Eight spin-½ electrons on Haldane's sphere at 2l = 7 with V₀, V₁, V₂ and V₃ repulsion, total spin 0

N = 8 spin-½ electrons share the 8 orbitals of one Landau level on a sphere, a finite shell with l = 7/2. That is the value 2l = N − 1 of the ferromagnetic ν = 1 state. With n_m the number of pairs of angular momentum 2l − m (spin triplets for odd m, singlets otherwise), and Haldane's pseudopotentials V_m as coefficients,
H = n₀ + 0.6 n₁ + 0.4 n₂ + 0.2 n₃.
Bound the lowest energy E with total spin S = 0.

After allowing for any numerical error, bounds are rounded outwards (lower ones down, upper ones up), and the certificate's constant down. Gaps come from the printed numbers.

The 8 numbers n_m ≥ 0 sum to 28, of which S(S + 1)/2 + 3N(N − 2)/8 = 18 are triplets. Spread evenly over the pair states they give 11.560, the mean energy of all 1,764 states with S = S_z = 0. The best S = 0 vector in 390 occupation states (90 ms) gives E ≤ 9.744. Gaps to the upper bound are given as shares of the 1.816 gained below that mean.

Minimizing ⟨H⟩ over mean n_m, under conditions that every state obeys, bounds E from below. The rank-k density multipole has the square G_k = 8 + 2 Σ R_k(m) n_m ≥ 0, where the 6j symbol in R_k(m) = 8(−1)^m{7/2 7/2 7−m; 7/2 7/2 k} makes it a polynomial in x = (7 − m)(8 − m)/31.5 − 1: R₁ = x, R₂ = (63 x² + 2 x − 21)/40. The spin density gives G′_k = 24 + 2 (Σ_triplet − 3 Σ_singlet) R_k n_m ≥ 0.
With G₁ alone, the minimum 8.618 has n₁ = 138/11, n₃ = 60/11 and n₄ = 10, where R₁ ≈ 0.333, −0.365, −0.619 and G₁ = 0.
With G₁ and G₂ alone, the minimum 8.722 has n₁ = 454/33, n₃ = 180/77, n₄ = 10 and n₅ = 40/21, where R₂ ≈ −0.333, −0.333, 0.048, 0.467 and G₁ = G₂ = 0.
With G₁, …, G₄ alone, the minimum 9.139 has n₀ ≈ 0.0466, n₁ ≈ 12.49, n₂ ≈ 2.29, n₃ = 112/33, n₄ ≈ 7.66 and n₇ = 19/9, where R₄ ≈ 0.071, −0.333, 0.446, 0.111, −0.437, 1.000 and G₁ = G₂ = G₃ = G₄ = 0.
With G₁, …, G₅ alone, the minimum 9.158 has n₀ ≈ 0.0629, n₁ = 409/33, n₂ = 98/39, n₃ = 36/11, n₄ = 245/33, n₅ = 1/3 and n₇ = 2, where R₅ ≈ 0.016, −0.124, 0.363, −0.446, −0.013, 0.524, −1.000 and G₁ = G₂ = G₃ = G₄ = G₅ = 0.
Each row gives the bound, and the multipole that its minimum violates most (relative to its constant term), both from unrounded n_m.
conditions | E ≥ | gap | worst multipole | time
G_k, k ≤ 1 | 8.618 | 62% | G₄ = −7.9 | <1 ms
G_k, k ≤ 2 | 8.722 | 56% | G₄ = −11 | <1 ms
G_k, k ≤ 3 | 8.722 | 56% | G₄ = −11 | <1 ms
G_k, k ≤ 4 | 9.139 | 33% | G′₃ = −8.5 | <1 ms
G_k, k ≤ 5 | 9.158 | 32% | G′₃ = −7.8 | <1 ms
all G_k, G′_k | 9.209 | 29% | all ≥ 0 | 2 ms

A rounded certificate for the full linear program subtracts
0.3198 G₁ + 0.0633 G₂ + 0.0024 G₃ + 0.0455 G₄ + 0.0165 G₅ + 0.0065 G′₃ + 0.0288 (triplets − 18)
from H, leaving the constant −3.21760 and pair energies ≥ 0.44368. So E ≥ 28·0.44368 − 3.21760 ≥ 9.205. The best trial state's excess of 0.539 over that sits, by unrounded values, in G₂ (49%), G₄ (24%), G₅ (12%), G′₃ (12%) and G₃ (3%). The unrounded certificate, which isn't printed, proves the stronger 9.209.

For cubic O, O†O + OO† has no three-body part, so it constrains the n_m too. Its positivity for O = a†a†a† (T1: 16 blocks up to 3×3, 30 ms) gives 9.423 (gap 18%). Adding O = a†a†a (T2: 21 blocks up to 8×8, 70 ms) gives 9.484 (gap 14%). In all, 9.484 ≤ E ≤ 9.744, with the lower bound from the run with T2, whose own certificate isn't printed.

The mean n_m at each optimum, and the structure factor from all the unrounded n_m (uncertified):
m | x | spread evenly | linear program | + T1, T2 | best trial
0 | 0.78 | 4.17 | 0.05 | 1.04 | 2.78
1 | 0.33 | 8.36 | 12.49 | 10.38 | 7.86
2 | −0.05 | 3.06 | 2.12 | 2.89 | 2.36
3 | −0.37 | 5.79 | 4.06 | 5.29 | 6.54
4 | −0.62 | 1.94 | 6.72 | 4.55 | 4.11
5 | −0.81 | 3.21 | 0.11 | 1.91 | 3.01
6 | −0.94 | 0.83 | 1.11 | 1.51 | 0.75
7 | −1.00 | 0.64 | 1.33 | 0.42 | 0.59
G_k/8 for k = 1, …, 7, linear program: 0, 0, 0, 0, 0, 1.74, 1.16.
+ T1, T2: 0.00, 0.13, 0.38, 0.21, 0.47, 0.99, 1.12.
Best trial: 0.00, 0.52, 0.96, 0.36, 0.48, 0.84, 0.75.

The same conditions, spin by spin:
S | E ≥ | E ≤
0 | 9.484 | 9.744
1 | 9.496 | 9.764
2 | 9.519 | 9.691
3 | 9.553 | 9.636
4 | 9.599 | 9.601
No spin is excluded for the ground state. A Zeeman term −B S_z forces S = 4 when B > 0.048.